Forces and potentials from energy bounds for ¹Σ⁺, ³Σ⁺ and ³Π in BLi⁶⁺ at R = 0.8 bohr

Two electrons move in the continuum around fixed nuclei: B and Li are a distance R apart, where R = 0.8. In atomic units Ĥ = h₁ + h₂ + 1/r₁₂, with h = −∇²/2 − 5/r_B − 3/r_Li. Energies omit the nuclear repulsion, 15/0.8 = 18.75. The point group is C∞v, of whose rotations about the z axis only multiples of 45° are used to sort the states. In each of the sectors ¹Σ⁺ (totally symmetric), ³Σ⁺ and ³Π (transforming like x), the levels are E₀ ≤ E₁ ≤ …, with each multiplet counted once. What does an enclosure of E₀ prove about the exact state?

Bounds are rounded outwards (lower ones and ρ down, upper ones up), and the factor 2λ + 2c − s is rounded up. Relative widths come from the printed numbers.

Certified lower bounds on the levels of h include −16.376 (1σ), −9.943 (2σ), −6.193 (1π), −5.316 (3σ), −4.174 (4σ), −3.662 (2π) and −3.001 (3π). Their sums bound the levels of Ĥ, as the repulsion is positive. Bazley's projection, 1/r₁₂ ≥ (Q r₁₂ Q)⁻¹ with Q spanned by the pairs of 37 orbitals, restores part of it:

sector | some low configurations without repulsion | Bazley's E₀ ≥ | Bazley's E₁ ≥
¹Σ⁺ | (1σ)² −32.752, 1σ 2σ −26.319, 1σ 3σ −21.692 | −30.136 | −24.775
³Σ⁺ | 1σ 2σ −26.319, 1σ 3σ −21.692, 1σ 4σ −20.550 | −25.090 | −20.677
³Π | 1σ 1π −22.569, 1σ 2π −20.038, 1σ 3π −19.377 | −21.379 | −19.232

A normalized ψ of K correlated Gaussians has λ = ⟨Ĥ⟩ and r = (Ĥ − λ)ψ. Even with half its kinetic energy, h is certified to stay above −30. So with T the electrons' kinetic energy and any s > 0, Ĥ + c ≥ (T + s)/2 for c = 60 + s/2. Given ρ ≤ E₁ and μ ≥ ⟨r|(Ĥ + c)⁻¹|r⟩, the weighted Temple inequality bounds λ − E₀ by ε = μ(ρ + c)/(ρ − λ). Where Bazley's bound on E₀ is closer, ε is the distance to that. The part χ of ψ orthogonal to the exact state lies above ρ and has ⟨χ|Ĥ − E₀|χ⟩ ≤ ε, so ‖χ‖² ≤ b = ε/(ρ − λ) and ⟨χ|T|χ⟩ ≤ τ = 2ε + (2λ + 2c − s)b. By hydrogen's inequality ⟨χ|1/r|χ⟩ ≤ ‖χ‖‖∇χ‖, its 1/r₁₂ is at most √(bτ), and its Σ1/r over both electrons twice that. For an operator A ≥ 0, √⟨A⟩ obeys the triangle inequality, so the exact mean lies between the two values (√⟨ψ|A|ψ⟩ ± √⟨χ|A|χ⟩)², once the larger is divided by 1 − b. Each step is rounded outwards, with μ covering the rounding of λ, and each ± has one more unit in its last digit for the rounding of the root before it.

¹Σ⁺ has ρ = −24.775, s = 10 and c = 65. Some smaller bases give:

K | λ | μ | ε | b | τ | √(T in ψ) ± √τ | exact T
32 | −29.8815 | 0.00295 | 0.0233 | 0.00457 | 0.322 | 4.608 ± 0.569 | [16, 27]
64 | −29.88257 | 0.000241 | 0.00190 | 0.000372 | 0.0263 | 4.608 ± 0.164 | [19.7, 22.8]
128 | −29.882662 | 1.47×10⁻⁵ | 0.000116 | 2.28×10⁻⁵ | 0.00161 | 4.6075 ± 0.0403 | [20.85, 21.61]

At K = 256 (46 s), λ = −29.8826669 and μ = 2.22×10⁻⁶. Rounding up, ε = 0.0000175, b = 0.0000175/5.1076669 = 3.43×10⁻⁶, τ = 2·0.0000175 + 60.24·3.43×10⁻⁶ = 0.000242 and √(bτ) = 2.89×10⁻⁵.

A | mean in ψ | its root ± √(bound in χ) | exact mean | relative width
T | 21.22925 | 4.6075 ± 0.0157 | [21.08, 21.38] | 1.4%
1/r₁₂ | 2.689349 | 1.63992 ± 0.00539 | [2.671, 2.708] | 1.4%
Σ1/r_B | 9.044852 | 3.00747 ± 0.00762 | [8.999, 9.091] | 1.0%
Σ1/r_Li | 2.859001 | 1.69086 ± 0.00762 | [2.833, 2.885] | 1.8%

³Σ⁺ has ρ = −20.677, s = 20 and c = 70. Some smaller bases give:

K | λ | μ | ε | b | τ | √(T in ψ) ± √τ | exact T
32 | −25.0679 | 0.00527 | 0.0221 | 0.00504 | 0.397 | 4.427 ± 0.632 | [14, 26]
64 | −25.06999 | 0.000437 | 0.00491 | 0.00112 | 0.0881 | 4.427 ± 0.298 | [17.0, 22.4]
128 | −25.070155 | 3.67×10⁻⁵ | 0.000413 | 9.41×10⁻⁵ | 0.00740 | 4.4269 ± 0.0862 | [18.8, 20.4]

At K = 256 (39 s), λ = −25.0701669 and μ = 5.46×10⁻⁶. Rounding up, ε = 0.0000614, b = 0.0000614/4.3931669 = 1.40×10⁻⁵, τ = 2·0.0000614 + 69.86·1.40×10⁻⁵ = 0.00111 and √(bτ) = 0.000125.

A | mean in ψ | its root ± √(bound in χ) | exact mean | relative width
T | 19.59718 | 4.4269 ± 0.0335 | [19.30, 19.90] | 3.1%
1/r₁₂ | 1.22349 | 1.1061 ± 0.0113 | [1.198, 1.249] | 4.2%
Σ1/r_B | 6.42811 | 2.5354 ± 0.0160 | [6.34, 6.51] | 2.6%
Σ1/r_Li | 4.58343 | 2.1409 ± 0.0160 | [4.51, 4.66] | 3.3%

³Π has ρ = −19.232, s = 20 and c = 70 (its Gaussians also reach ³Φ, which Bazley's bound puts above −17.906). Some smaller bases give:

K | λ | μ | ε | b | τ | √(T in ψ) ± √τ | exact T
32 | −21.3482 | 0.00301 | 0.0308 | 0.0146 | 1.20 | 3.96 ± 1.11 | [8, 27]
64 | −21.3493 | 0.000547 | 0.0132 | 0.00624 | 0.509 | 3.958 ± 0.715 | [10, 22]
128 | −21.34954 | 9.17×10⁻⁵ | 0.00220 | 0.00104 | 0.0849 | 3.958 ± 0.293 | [13.4, 18.1]

At K = 256 (58 s), λ = −21.349568 and μ = 3.21×10⁻⁵. Rounding up, ε = 0.000770, b = 0.000770/2.117568 = 0.000364, τ = 2·0.000770 + 77.31·0.000364 = 0.0297 and √(bτ) = 0.00329.

A | mean in ψ | its root ± √(bound in χ) | exact mean | relative width
T | 15.6682 | 3.958 ± 0.174 | [14.3, 17.1] | 18%
1/r₁₂ | 1.16611 | 1.0799 ± 0.0575 | [1.04, 1.30] | 22%
Σ1/r_B | 6.13579 | 2.4771 ± 0.0813 | [5.73, 6.55] | 13%
Σ1/r_Li | 2.50163 | 1.5817 ± 0.0813 | [2.25, 2.77] | 21%

The total energy E is E₀ ∈ [λ − ε, λ] plus the centres' own 18.75. The virial theorem gives the force on a uniform stretch, −R dE/dR = E + ⟨T⟩:

state | E | E + ⟨T⟩ | dE/dR | the frame tends to
¹Σ⁺ | [−11.1327, −11.1326] | [9.9473, 10.2474] | [−12.81, −12.43] | expand
³Σ⁺ | [−6.3203, −6.3201] | [12.9797, 13.5799] | [−16.98, −16.22] | expand
³Π | [−2.6004, −2.5995] | [11.6996, 14.5005] | [−18.2, −14.6] | expand

The exact means are ordered (with overlapping ones in braces) as follows.
T: ³Π < ³Σ⁺ < ¹Σ⁺
1/r₁₂: {³Π, ³Σ⁺} < ¹Σ⁺
Σ1/r_B: {³Π, ³Σ⁺} < ¹Σ⁺
Σ1/r_Li: ³Π < ¹Σ⁺ < ³Σ⁺